A one-dimensional mixture of five Bose gases with contact repulsion

Spinless particles fill an infinite line, with ħ = 1, total density 1 and pair potentials λc δ(x − x′). We bound the ground-state energy per particle, E, at λ = 0.02, 0.2, 1 and 10.

Species | Density | Mass | c with A | c with B | c with C | c with D | c with E
A (boson) | 0.4 | 1 | 4 | 4 | 3 | 5 | 2
B (boson) | 0.1 | 4 | 4 | 4 | 3 | 3 | 5
C (boson) | 0.1 | 1 | 3 | 3 | 3 | 3 | 1
D (boson) | 0.1 | 4 | 5 | 3 | 3 | 4 | 3
E (boson) | 0.3 | 4 | 2 | 5 | 1 | 3 | 3

Bounds on E and e(γ) are rounded outwards (lower ones down, upper ones up). Gaps come from the printed numbers.

A Lieb–Liniger gas of density n, inverse mass μ and coupling g has the energy density μn³e(γ)/2, with γ = g/(μn). Here e rises from γ at weak coupling to π²/3, and is enclosed from its integral equation, at the unrounded γ. The lowest state of any symmetry is bosonic, so this is a lower bound for any set of species that share μ and g. Split H into such pieces, where the μ's of those that hold a species add to at most its 1/mass, and the g's of those that hold a pair to at most its λc. The pieces' energies add to a lower bound.

λ | Piece | n | μ | g | γ | e(γ) ≥ | Energy
0.02 | ABCDE | 1 | 0.083 | 0.02 | 0.241 | 0.1945 | 0.008072
0.02 | ABCD | 0.7 | 0.054 | 0.02 | 0.529 | 0.3836 | 0.003553
0.02 | ABDE | 0.9 | 0.07 | 0.02 | 0.317 | 0.2480 | 0.006328
0.02 | ABC | 0.6 | 0.00056 | 0.00015 | 0.446 | 0.3326 | 0.000020
0.02 | ACD | 0.6 | 0.043 | 0.012 | 0.465 | 0.3443 | 0.001599
0.02 | AC | 0.5 | 0.74944 | 0.00785 | 0.0209 | 0.01969 | 0.000922
0.02 | BE | 0.4 | 0.04244 | 0.0187 | 1.10 | 0.6878 | 0.000934
0.02 | E | 0.3 | 0.05456 | 0.0013 | 0.0794 | 0.07033 | 0.000052
So E ≥ 0.02148. Unused coupling: AB 0.01985, AD 0.028, BB 0.00115, BC 0.01985, BE 0.0413, CD 0.008, DD 0.008, DE 0.02.
0.2 | ABCDE | 1 | 0.12 | 0.2 | 1.67 | 0.9283 | 0.0557
0.2 | ABDE | 0.9 | 0.104 | 0.2 | 2.14 | 1.096 | 0.0415
0.2 | BDE | 0.5 | 0.0252 | 0.2 | 15.9 | 2.604 | 0.0041
0.2 | AC | 0.5 | 0.775 | 0.4 | 1.03 | 0.6548 | 0.0317
0.2 | B | 0.1 | 0.0008 | 0.2 | 2500 | 3.284 | 1×10⁻⁶
0.2 | D | 0.1 | 0.0008 | 0.2 | 2500 | 3.284 | 1×10⁻⁶
So E ≥ 0.133. Unused coupling: AB 0.4, AD 0.6, BC 0.4, BE 0.4, CD 0.4.
1 | ABCDE | 1 | 0.14 | 1 | 7.14 | 2.058 | 0.1441
1 | ABDE | 0.9 | 0.106 | 1 | 10.5 | 2.343 | 0.0905
1 | AC | 0.5 | 0.75 | 2 | 5.33 | 1.822 | 0.0854
1 | B | 0.1 | 0.004 | 2 | 5000 | 3.287 | 7×10⁻⁶
1 | D | 0.1 | 0.004 | 2 | 5000 | 3.287 | 7×10⁻⁶
1 | E | 0.3 | 0.004 | 1 | 833 | 3.274 | 0.0002
So E ≥ 0.320. Unused coupling: AB 2, AD 3, BC 2, BD 1, BE 3, CD 2, DE 1.
10 | ABCDE | 1 | 0.25 | 10 | 40.0 | 2.984 | 0.3730
10 | AC | 0.5 | 0.75 | 20 | 53.3 | 3.056 | 0.1433
So E ≥ 0.516. Unused coupling: AA 10, AB 30, AD 40, AE 10, BB 30, BC 20, BD 20, BE 40, CD 20, DD 30, DE 20, EE 20.

From above, a group of species shares one Lieb–Liniger wavefunction, with μ averaged over its particles and g over its pairs. Groups that overlap are independent, and add the mean field λc n n′ for each two of their species. Separate domains divide the line; n is then the density inside one, and its energy is weighted by its share.

λ | Group | Domain (share) | n | μ | g | γ | e(γ) ≤ | Energy
0.02 | AC | 1 (0.78) | 25/39 | 1 | 0.0728 | 0.114 | 0.09817 | 0.010085
0.02 | E | 1 (0.78) | 5/13 | 0.25 | 0.06 | 0.624 | 0.4398 | 0.002440
0.02 | BD | 2 (0.22) | 10/11 | 0.25 | 0.07 | 0.308 | 0.2416 | 0.004992
Mean field adds 0.006923, so E ≤ 0.02444.
0.2 | ACE | 1 (0.8) | 1 | 23/32 | 0.5375 | 0.748 | 0.5091 | 0.1464
0.2 | BD | 2 (0.2) | 1 | 0.25 | 0.7 | 2.80 | 1.299 | 0.0325
So E ≤ 0.179.
1 | A | 1 (0.49) | 40/49 | 1 | 4 | 4.90 | 1.753 | 0.2336
1 | BD | 2 (0.18) | 10/9 | 0.25 | 3.5 | 12.6 | 2.467 | 0.0761
1 | C | 3 (0.33) | 10/33 | 1 | 3 | 9.90 | 2.304 | 0.0106
1 | E | 3 (0.33) | 10/11 | 0.25 | 3 | 13.2 | 2.496 | 0.0774
Mean field adds 0.0909, so E ≤ 0.489.
10 | AC | 1 (0.61) | 50/61 | 1 | 36.4 | 44.4 | 3.014 | 0.5062
10 | B | 2 (0.08) | 1.25 | 0.25 | 40 | 128 | 3.190 | 0.0623
10 | DE | 3 (0.31) | 40/31 | 0.25 | 30.625 | 94.9 | 3.156 | 0.2627
So E ≤ 0.832.

Method | λ = 0.02 | λ = 0.2 | λ = 1 | λ = 10
E ≥, pieces of one species (0.04 s per λ) | 0.00764 | 0.042 | 0.086 | 0.114
E ≥, pieces of up to two species (0.2 s) | 0.01405 | 0.083 | 0.193 | 0.284
E ≥, pieces of up to three species (0.3 s) | 0.01787 | 0.109 | 0.260 | 0.405
E ≥, pieces of up to four species (0.4 s) | 0.02094 | 0.126 | 0.300 | 0.456
E ≥, pieces of up to five species (0.5 s) | 0.02148 | 0.133 | 0.320 | 0.516
E ≤, all independent | 0.02925 | 0.259 | 1.167 | 10.915
E ≤, one group | 0.02771 | 0.203 | 0.558 | 0.952
E ≤, all apart | 0.03023 | 0.206 | 0.520 | 0.834
E ≤, best grouping | 0.02444 | 0.179 | 0.489 | 0.832
best gap/upper bound | 12% | 26% | 35% | 38%